A particle in a wavy disc with the harmonics 3, 5 and 6

A hard wall follows (ρ cos t, ρ sin t), with ρ = 1 + 0.1 cos 3t − 0.05 cos 5t + 0.02 cos 6t. Bound the lowest eigenvalue λ of the continuum −∇² inside.

Bounds, including those on the sums u and v, are rounded outwards (lower ones down, upper ones up). Percentages come from the printed bounds.

The area is 1.00645π, so Faber–Krahn gives λ ≥ 5.746. In polar coordinates, these two sums solve −∇²ψ = k²ψ exactly, for k = 2.42 and 2.48:

u = J₀(2.42r) + 0.02 J₁(2.42r) cos θ + 0.05 J₂(2.42r) cos 2θ + 0.59 J₃(2.42r) cos 3θ − 0.01 J₄(2.42r) cos 4θ − 4 J₅(2.42r) cos 5θ + 1.9 J₆(2.42r) cos 6θ − 3.6 J₇(2.42r) cos 7θ + 220 J₈(2.42r) cos 8θ
v = J₀(2.48r) + 0.05 J₂(2.48r) cos 2θ + 0.58 J₃(2.48r) cos 3θ + 0.06 J₄(2.48r) cos 4θ − 3.7 J₅(2.48r) cos 5θ + 1.5 J₆(2.48r) cos 6θ − 3.8 J₇(2.48r) cos 7θ + 180 J₈(2.48r) cos 8θ

Along the part of the wall that symmetry doesn't repeat, with each term rounded to three decimals and left out if that gives zero:

t | r | u on the wall | v on the wall
0° | 1.070 | −0.092 + 0.009 + 0.023 + 0.138 − 0.001 − 0.091 + 0.010 − 0.004 + 0.036 = 0.028 | −0.122 + 0.023 + 0.142 + 0.005 − 0.094 + 0.009 − 0.004 + 0.035 = −0.006
15° | 1.058 | −0.078 + 0.009 + 0.020 + 0.095 − 0.022 + 0.001 − 0.016 = 0.009 | −0.108 + 0.020 + 0.098 + 0.003 − 0.023 + 0.001 − 0.016 = −0.025
30° | 1.023 | −0.037 + 0.009 + 0.011 + 0.065 − 0.008 + 0.002 − 0.013 = 0.029 | −0.067 + 0.011 − 0.002 + 0.067 − 0.007 + 0.003 − 0.013 = −0.008
45° | 0.965 | 0.037 + 0.008 − 0.078 + 0.001 + 0.041 − 0.001 + 0.016 = 0.024 | 0.007 − 0.081 − 0.004 + 0.042 − 0.002 + 0.016 = −0.022
60° | 0.895 | 0.129 + 0.006 − 0.010 − 0.092 − 0.020 + 0.004 − 0.001 − 0.005 = 0.011 | 0.099 − 0.010 − 0.096 − 0.001 − 0.021 + 0.003 − 0.001 − 0.004 = −0.031
75° | 0.881 | 0.148 + 0.003 − 0.017 − 0.063 − 0.037 + 0.001 − 0.004 = 0.031 | 0.119 − 0.017 − 0.065 + 0.001 − 0.038 + 0.001 − 0.004 = −0.003
90° | 0.980 | 0.017 − 0.021 − 0.001 − 0.006 + 0.018 = 0.007 | −0.013 − 0.022 + 0.004 − 0.005 + 0.018 = −0.018
105° | 1.119 | −0.146 − 0.002 − 0.020 + 0.107 + 0.107 − 0.005 − 0.025 = 0.016 | −0.175 − 0.021 + 0.110 + 0.003 + 0.110 − 0.006 − 0.025 = −0.004
120° | 1.145 | −0.173 − 0.004 − 0.012 + 0.158 + 0.001 + 0.061 + 0.014 + 0.003 − 0.030 = 0.018 | −0.201 − 0.012 + 0.162 − 0.003 + 0.063 + 0.013 + 0.003 − 0.029 = −0.004
135° | 1.035 | −0.051 − 0.007 + 0.091 + 0.001 − 0.056 + 0.002 + 0.028 = 0.008 | −0.081 + 0.094 − 0.005 − 0.057 + 0.002 + 0.027 = −0.020
150° | 0.937 | 0.074 − 0.009 + 0.010 − 0.043 − 0.005 − 0.001 − 0.006 = 0.020 | 0.043 + 0.010 − 0.002 − 0.045 − 0.004 − 0.002 − 0.006 = −0.006
165° | 0.942 | 0.066 − 0.010 + 0.018 − 0.074 + 0.013 − 0.007 = 0.006 | 0.036 + 0.018 − 0.077 + 0.002 + 0.014 − 0.007 = −0.014
180° | 0.970 | 0.030 − 0.011 + 0.021 − 0.111 − 0.001 + 0.059 + 0.006 + 0.002 + 0.017 = 0.012 | 0.022 − 0.116 + 0.004 + 0.061 + 0.005 + 0.002 + 0.017 = −0.005

A fine grid with a bound on the second derivative proves u ≥ 0.0047 and v ≤ −0.0019 on the whole wall. As v(0) = 1, a nodal domain of v lies inside, so λ ≤ 2.48² = 6.1504. If u were negative somewhere inside, that nodal domain would have the level 2.42², and so by Faber–Krahn an area of at least 0.9874π. For r ≤ 0.15, |Jₘ(x)| ≤ (x/2)ᵐ/m! gives u ≥ J₀(0.363) − 0.006 > 0. The remaining area 0.98395π is too small. So u is positive, and by Barta λ ≥ 2.42² = 5.8564. Linear programs for the coefficients, which must leave a margin for the gaps in the grid, give:

highest order | lower | upper | gap/upper | time
0 | 4.33 | 7.57 | 43% | 0.1 s
1 | 4.52 | 7.33 | 38% | 0.3 s
2 | 4.64 | 6.98 | 34% | 0.3 s
4 | 5.37 | 6.59 | 19% | 0.3 s
7 | 5.79 | 6.26 | 7.5% | 0.7 s
11 | 5.95 | 6.09 | 2.3% | 1.0 s
17 | 6.001 | 6.033 | 0.53% | 1.5 s

The best lower bound, 6.001, beats Faber–Krahn by 4.4%.